Choosing moments to bound the energy of a seven-site cluster with 20 bonds in the Hubbard model

The seven sites have one orbital each, and the 20 bonds are 1–2–…–7, 1–3, 1–4, 1–6, 1–7, 2–4, 2–5, 2–6, 2–7, 3–5, 3–6, 3–7, 4–6, 4–7 and 5–7. The Hamiltonian is H = −t Σ hᵢⱼ + U Σ nᵢ↑nᵢ↓, where hᵢⱼ = Σσ (c†ᵢσ cⱼσ + h.c.) hops along a bond. Here t = 1 and U = 2, so energies are in units of t.

E₀ is the lowest energy of this finite lattice model with eight electrons. Which of nine families of constraints raise a lower bound on it most cheaply?

Bounds are rounded outwards (lower ones down, upper ones up), and in the table of candidates, shares between 1.5% and 2% are rounded down. Unless stated otherwise, gaps and percentages come from the printed numbers, and those marked ≤ are rounded up.

The one-electron levels are −5.742, 0, 1 (four times) and 1.742, so eight free electrons leave an open shell, with four in the four orbitals at 1, at a total of −7.48. With the interaction, the best determinant found, with Sᶻ = 2, gives E₀ ≤ −4.53316, and a Lanczos vector of spin 2 over 1225 determinants gives E₀ ≤ −4.70935. Their difference, 0.17619, serves as the correlation energy.

A ground state makes the matrix ⟨A†B⟩ positive semidefinite for A, B in any list of operators, and has ⟨A†(Σnᵢ − 8)⟩ = 0, so the least ⟨H⟩ under these conditions is a lower bound. The first list has 1, cᵢσ, nᵢ, nᵢ↑nᵢ↓, cᵢ↑cᵢ↓, the spins Sᵢ and their adjoints. Averaging over spin rotations and the 240 permutations of the sites that preserve H leaves 23 unknown moments, and the bound is −5.48332.

At site 1 the equations of motion are
  [c₁↑, H] = −c₂↑ − c₃↑ − c₄↑ − c₆↑ − c₇↑ + 2n₁↓c₁↑,
  [n₁↓c₁↑, H] = 2n₁↓c₁↑ − (n₁↓c₂↑ − S⁻₁c₂↓ + c†₂↓c₁↑c₁↓) − (n₁↓c₃↑ − S⁻₁c₃↓ + c†₃↓c₁↑c₁↓) − (n₁↓c₄↑ − S⁻₁c₄↓ + c†₄↓c₁↑c₁↓) − (n₁↓c₆↑ − S⁻₁c₆↓ + c†₆↓c₁↑c₁↓) − (n₁↓c₇↑ − S⁻₁c₇↓ + c†₇↓c₁↑c₁↓).
They suggest some of these nine candidates, each taken together with adjoints, spin-rotated images and i ↔ j:
- Hubbard operators: nᵢ↓cᵢ↑ on the 7 sites
- bond hops: c†ᵢσ cⱼσ′ on the 20 bonds
- spin-dressed electrons: Sᶻᵢcⱼ↑ + S⁻ᵢcⱼ↓ on the 20 bonds
- pair-dressed holes: c†ⱼ↓cᵢ↑cᵢ↓ on the 20 bonds
- spin-3/2 operators: S⁺ᵢcⱼ↓ on the 20 bonds
- exchange operators: Sᵢ·Sⱼ on the 20 bonds
- distant charge dressings: nᵢcₖ↑ on the one pair i, k two bonds apart
- two-site density matrices: ρ ⪰ 0 on the 20 bonds
- three-site density matrices: ρ ⪰ 0 on the 35 connected triples

Each round tries every candidate left. The table gives the share of the remaining gap that it closes, and in brackets the moments that it adds. Of those that close at least 2% and a third of the round's largest share, the best per added moment is kept. A row ends when its family is kept. We stop after five rounds. Figures for sets whose bounds aren't printed use unrounded values.

candidate | round 1 | round 2 | round 3 | round 4 | round 5
Hubbard operators | 54% (7)
bond hops | 75% (26) | 68% (23) | 15% (23) | 9% (22) | 8% (14)
spin-dressed electrons | 0% (29) | 90% (26) | 68% (26) | 89% (29)
pair-dressed holes | 12% (26) | 7% (29) | 1.8% (29) | 0% (32) | 20% (31)
spin-3/2 operators | 0% (28) | 0% (24) | 0% (24) | 0% (24) | 1% (1)
exchange operators | 0% (12) | 0% (12) | <0.1% (12) | 0% (12) | 11% (8)
distant charge dressings | 10% (3) | 16% (2) | 38% (2)
two-site density matrices | 4% (5) | 74% (0)
three-site density matrices | 57% (111) | 74% (104) | 1.7% (104) | 12% (102) | 99% (80)

round | added | moments | largest block | seconds for the kept set | E₀ ≥ | gap/correlation energy
1 | Hubbard operators | 30 | 6 | 0.03 | −5.06437 | 201%
2 | two-site density matrices | 30 | 6 | 0.04 | −4.80186 | 53%
3 | distant charge dressings | 32 | 7 | 0.04 | −4.76637 | 32%
4 | spin-dressed electrons | 61 | 16 | 0.1 | −4.71548 | 3.5%
5 | three-site density matrices | 141 | 16 | 0.1 | −4.70944 | ≤0.06%

The spin-dressed electrons work together with the Hubbard operators: they raise the bound by under 0.001 in round 1, but by 0.321 in round 2. Once the two-site density matrices are in, the gain from spin-dressed electrons falls from 0.321 to 0.063.

Here are some uncertified moments of the optima found, beside the symmetry-averaged trial state's. Spin correlations are left out where the energy needn't fix them yet.

moment | round 1 | round 2 | round 5 | trial state
⟨n₁⟩ | 1.290 | 1.229 | 1.214 | 1.214
⟨n₂⟩ | 1.084 | 1.108 | 1.115 | 1.114
⟨n₁↑n₁↓⟩ | 0.342 | 0.299 | 0.290 | 0.290
⟨n₂↑n₂↓⟩ | 0.088 | 0.128 | 0.142 | 0.142
⟨h₁₂⟩ | 0.487 | 0.496 | 0.500 | 0.500
⟨h₂₃⟩ | 0.244 | 0.232 | 0.229 | 0.229
⟨S₁·S₂⟩ | – | – | −0.036 | −0.036
⟨S₂·S₃⟩ | – | – | 0.167 | 0.167

The mean occupations per one-electron orbital, each rounded on its own, are:

level | round 1 | round 2 | round 5 | trial state
−5.742 | 2.000 | 1.998 | 1.994 | 1.994
0.000 | 1.967 | 1.900 | 1.917 | 1.917
1.000 | 0.962 | 0.993 | 1.000 | 1.000
1.742 | 0.186 | 0.131 | 0.089 | 0.089

With the multipliers checked in interval arithmetic, the families kept give −4.70944 ≤ E₀ ≤ −4.70935. For other values of U, here is the bracket with the first list and Hubbard operators, and the share of it that one more family closes.

U | −8 | −2 | 1 | 4 | 8 | 16
E₀ ≤ | −35.615 | −13.931 | −6.046 | −2.262 | 2.166 | 10.259
E₀ ≥ | −36.550 | −14.314 | −6.213 | −2.883 | 1.278 | 9.385
bond hops | 61% | 69% | 81% | 52% | 40% | 41%
spin-dressed electrons | 26% | 28% | 92% | 87% | 79% | 85%
pair-dressed holes | 25% | 19% | 6% | 4% | 2% | 1%
spin-3/2 operators | 0% | 0% | 0% | 0% | 0% | 0%
exchange operators | 0% | 0% | 0% | 0% | 0% | 0%
distant charge dressings | 2% | 4% | 10% | 10% | 7% | 6%
two-site density matrices | 71% | 68% | 76% | 58% | 48% | 64%
three-site density matrices | 96% | 84% | 82% | 70% | 62% | 72%